Casimir bounds for spins 1/2 on a polyhedron of 4 triangles and 4 pentagons

All 10 sites have spin s = 1/2. H = Σ J Sᵢ·Sⱼ over 16 bonds:
J = 2 on 1–2, 1–5, 2–8, 3–4, 3–10, 4–5, 6–7, 8–9, 9–10
J = 1 on 1–6, 2–3, 4–6, 5–6, 7–8, 7–9, 7–10
Bound E₀, the lowest of its 1024 energies, by splitting H into solvable pieces.

Bounds are rounded outwards (lower ones down, upper ones up). Gaps, the slack and its shares come from the printed numbers.

If H is a sum of pieces, E₀ is at least the sum of their lowest eigenvalues. S(A) sums the spins on the sites A, so S(A)² = Σ s(s+1) + 2Σ Sᵢ·Sⱼ. Two such spins of sizes a and b, coupled to c (written a ⊗ b → c), have S(A)·S(B) = [c(c+1) − a(a+1) − b(b+1)]/2. Images are under the 4 symmetries generated by (1 4)(2 3)(8 10) and (1 8)(4 10)(5 9)(6 7).

Minimizing each bond, E₀ ≥ −9×2×(1/2)×(1/2 + 1) − 7×(1/2)×(1/2 + 1) = −18.75. That would need S₆·S(1,4,5,7) = −4×0.75 = −3, below its minimum −1.5.

A star is a site with some of its neighbours. A linear program shares the couplings among stars:
  S₆·S(1,4,5,7) ≥ −(1/2)×(2 + 1) = −1.5; likewise S₇·S(6,8,9,10)
  0.5 S₂·S(1,3,8) ≥ −0.5×(1/2)×(3/2 + 1) = −0.625; likewise S₃·S(2,4,10)
  1.5 S₁·S(2,5) ≥ −1.5×(1/2)×(1 + 1) = −1.5; likewise S₄·S(3,5), S₈·S(2,9) and S₁₀·S(3,9)
  0.5 S₅·S(1,4) ≥ −0.5×(1/2)×(1 + 1) = −0.5; likewise S₉·S(8,10)
Pairs in several pieces get their full J: 1.5 + 0.5 = 2 on 1–2, 1–5; 2×0.5 = 1 on 2–3; 2×1 = 2 on 6–7 (and pairs equivalent by symmetry). So E₀ ≥ −2×1.5 − 2×0.625 − 4×1.5 − 2×0.5 = −11.25. No weights do better: ⟨Sᵢ·Sⱼ⟩ = −0.5 on 1–2, 1–5, 2–8, 3–4, 3–10, 4–5, 8–9, 9–10; −0.25 on 1–6, 2–3, 4–6, 5–6, 7–8, 7–9, 7–10; −0.75 on 6–7 obeys all such inequalities at this energy. But it makes S(1,5,6)² = 2.25 + 2×(−0.5 − 2×0.25) = 0.25, below its minimum 0.75.

Adding triangles:
  0.5 S₂·S(1,3,8) ≥ −0.5×(1/2)×(3/2 + 1) = −0.625; likewise S₃·S(2,4,10)
  1.5 S₁·S(2,5) ≥ −1.5×(1/2)×(1 + 1) = −1.5; likewise S₄·S(3,5), S₈·S(2,9) and S₁₀·S(3,9)
  0.25 S(1,5,6)² ≥ 0.25×(1/2)×(3/2) = 0.1875; likewise S(4,5,6)², S(7,8,9)² and S(7,9,10)²
  0.5 S₆·S(1,7) ≥ −0.5×(1/2)×(1 + 1) = −0.5; likewise S₆·S(4,7), S₇·S(6,8) and S₇·S(6,10)
Pairs in several pieces get their full J: 1.5 + 0.5 = 2 on 1–2, 1–5; 2×0.5 = 1 on 1–6, 2–3, 5–6; 4×0.5 = 2 on 6–7 (and pairs equivalent by symmetry). Subtract the squares' s(s+1) terms, 3×0.75 = 2.25. So E₀ ≥ −2×0.625 − 4×1.5 + 4×0.1875 − 4×0.5 − 2.25 = −10.75. Bicliques such as S(1,4)·S(5,6) gain nothing.

S(A)², S(B)² and S(A)·S(B) commute, so mixed pieces are solvable too, bonded or not:
  −0.2 S(6,7)·S(2,3,5,9) + 0.2 S(6,7)² is least at 1 ⊗ 2 → 3: −0.2×2 + 0.2×2 = 0
  0.4 S(5,6)·S(1,4,7) + 0.5 S(5,6)² is least at 1 ⊗ 3/2 → 1/2: 0.4×(−2.5) + 0.5×2 = 0 [2 images]
  0.6 S₁·S(2,5,6) + 0.1 S(2,5,6)² is least at 1/2 ⊗ 3/2 → 1: 0.6×(−1.25) + 0.1×3.75 = −0.375 [4 images]
  −1.2 S(2,3)·S(5,9) + 0.5 S(2,3)² is least at 1 ⊗ 1 → 2: −1.2×1 + 0.5×2 = −0.2
  −0.2 S(5,9)·S(6,7) + 0.1 S(6,7)² is least at 1 ⊗ 1 → 2: −0.2×1 + 0.1×2 = 0
  0.5 S(1,2,5)² ≥ 0.5×(1/2)×(3/2) = 0.375; likewise S(2,8,9)², S(3,4,5)² and S(3,9,10)²
  0.4 S₂·S(1,8) ≥ −0.4×(1/2)×(1 + 1) = −0.4; likewise S₃·S(4,10)
  0.6 S₆·S₇ ≥ −0.6×(1/2)×(1/2 + 1) = −0.45
Pairs in several pieces get their full J: 1 + 0.6 + 0.4 = 2 on 1–2, 1–5; 0.6 + 0.4 = 1 on 1–6; 1 + 0.2 − 1.2 = 0 on 2–5; 0.2 − 0.2 = 0 on 2–6; 1 + 2×0.2 − 2×0.2 = 1 on 5–6; 0.4 − 2×0.2 = 0 on 5–7; 0.6 + 3×0.4 + 0.2 = 2 on 6–7 (and pairs equivalent by symmetry). Subtract the squares' s(s+1) terms, 10.8×0.75 = 8.1. So E₀ ≥ −4×0.375 − 0.2 + 4×0.375 − 2×0.4 − 0.45 − 8.1 = −9.55.

Any state's mean energy bounds E₀ from above. A collinear state with 2, 3, 5, 6, 9 down frustrates 2–3, 5–6, 7–8, 7–10 and gives −9×0.5 − 3×0.25 + 4×0.25 = −4.25. In a coupled state Sᵢ acts as gᵢS(A) (projection theorem), with g = 1 at first. Joining A to B adds the energy K times the product S(A)·S(B), where K = Σ J gᵢgⱼ over the bonds between them:
  Align S(1,8) to 1: g = 1/2.
  Align S(3,5) to 1: g = 1/2.
  S₆ with S₇, 1/2 ⊗ 1/2 → 0: product (0 − 0.75 − 0.75)/2 = −0.75, K = 2, energy −1.5.
  S(1,8) with S₂, 1 ⊗ 1/2 → 1/2: product (0.75 − 2 − 0.75)/2 = −1, K = 2×2×(1/2) = 2, energy −2; g scales by (2 − 1)/0.75 = 4/3 and −1/3.
  S(1,2,8) with S₁₀, 1/2 ⊗ 1/2 → 1: product (2 − 0.75 − 0.75)/2 = 0.25, K = 0, energy 0; g scales by 1/2 and 1/2.
  S(3,5) with S₄, 1 ⊗ 1/2 → 1/2: product (0.75 − 2 − 0.75)/2 = −1, K = 2×2×(1/2) = 2, energy −2; g scales by (2 − 1)/0.75 = 4/3 and −1/3.
  S(1,2,8,10) with S₉, 1 ⊗ 1/2 → 1/2: product (0.75 − 2 − 0.75)/2 = −1, K = 2×(1/3) + 2×(1/2) = 5/3, energy −5/3; g scales by (2 − 1)/0.75 = 4/3 and −1/3.
  S(1,2,8,9,10) with S(3,4,5), 1/2 ⊗ 1/2 → 0: product (0 − 0.75 − 0.75)/2 = −0.75, K = 2×(4/9)×(2/3) + 1×(−2/9)×(2/3) + 2×(2/3)×(2/3) = 4/3, energy −1.
So E₀ ≤ −1.5 − 2×2 − 5/3 − 1 = −49/6, with S = 0.

method | certified E₀ | relative gap to −8.7769
16 bonds | ≥ −18.7500 | 114%
+ 54 stars | ≥ −11.2500 | 28%
+ 4 triangles | ≥ −10.7500 | 22%
+ 2 bicliques | ≥ −10.7500 | 22%
16 pieces as above | ≥ −9.5500 | 8.8%
best mixed pieces found (0.2 s) | ≥ −9.4772 | 8.0%
SDP, ⟨O†O⟩ ≥ 0 for O linear in the spins (16 moments, <0.1 s) | ≥ −13.2710 | 51%
SDP, O quadratic (194 moments, 0.2 s) | ≥ −8.8031 | 0.30%
collinear | ≤ −4.2500 | 52%
coupled | ≤ −8.1666 | 7.0%
diagonalization (blocks ≤ 90, <0.1 s) | −8.7770 to −8.7769 | 0

Uncertified ⟨Sᵢ·Sⱼ⟩, averaged over images, in the ground state (coupled state in brackets): −0.466 (−0.458) on 1–2, −0.434 (−0.389) on 1–5, −0.039 (0.000) on 1–6, 0.091 (0.111) on 2–3, −0.036 (0.000) on 5–6, −0.722 (−0.750) on 6–7. The last split's slack, −8.7769 + 9.55 = 0.7731, divides among its pieces by how far their means in that state (from unrounded correlations) exceed their minima:
piece | mean | minimum | share with images
0.6 S₁·S(2,5,6) + 0.1 S(2,5,6)² | −0.3095 | −0.375 | 34%
−1.2 S(2,3)·S(5,9) + 0.5 S(2,3)² | −0.04 | −0.2 | 21%
0.5 S(1,2,5)² | 0.409 | 0.375 | 18%
0.4 S(5,6)·S(1,4,7) + 0.5 S(5,6)² | 0.058 | 0 | 15%
0.4 S₂·S(1,8) | −0.373 | −0.4 | 7%
−0.2 S(6,7)·S(2,3,5,9) + 0.2 S(6,7)² | 0.018 | 0 | 2%
0.6 S₆·S₇ | −0.433 | −0.45 | 2%
−0.2 S(5,9)·S(6,7) + 0.1 S(6,7)² | 0.0089 | 0 | 1%

Diagonalization finds S = 0 for the ground state. It puts other total spins, led by 1, above −7.7610, so at least 1.0159 higher.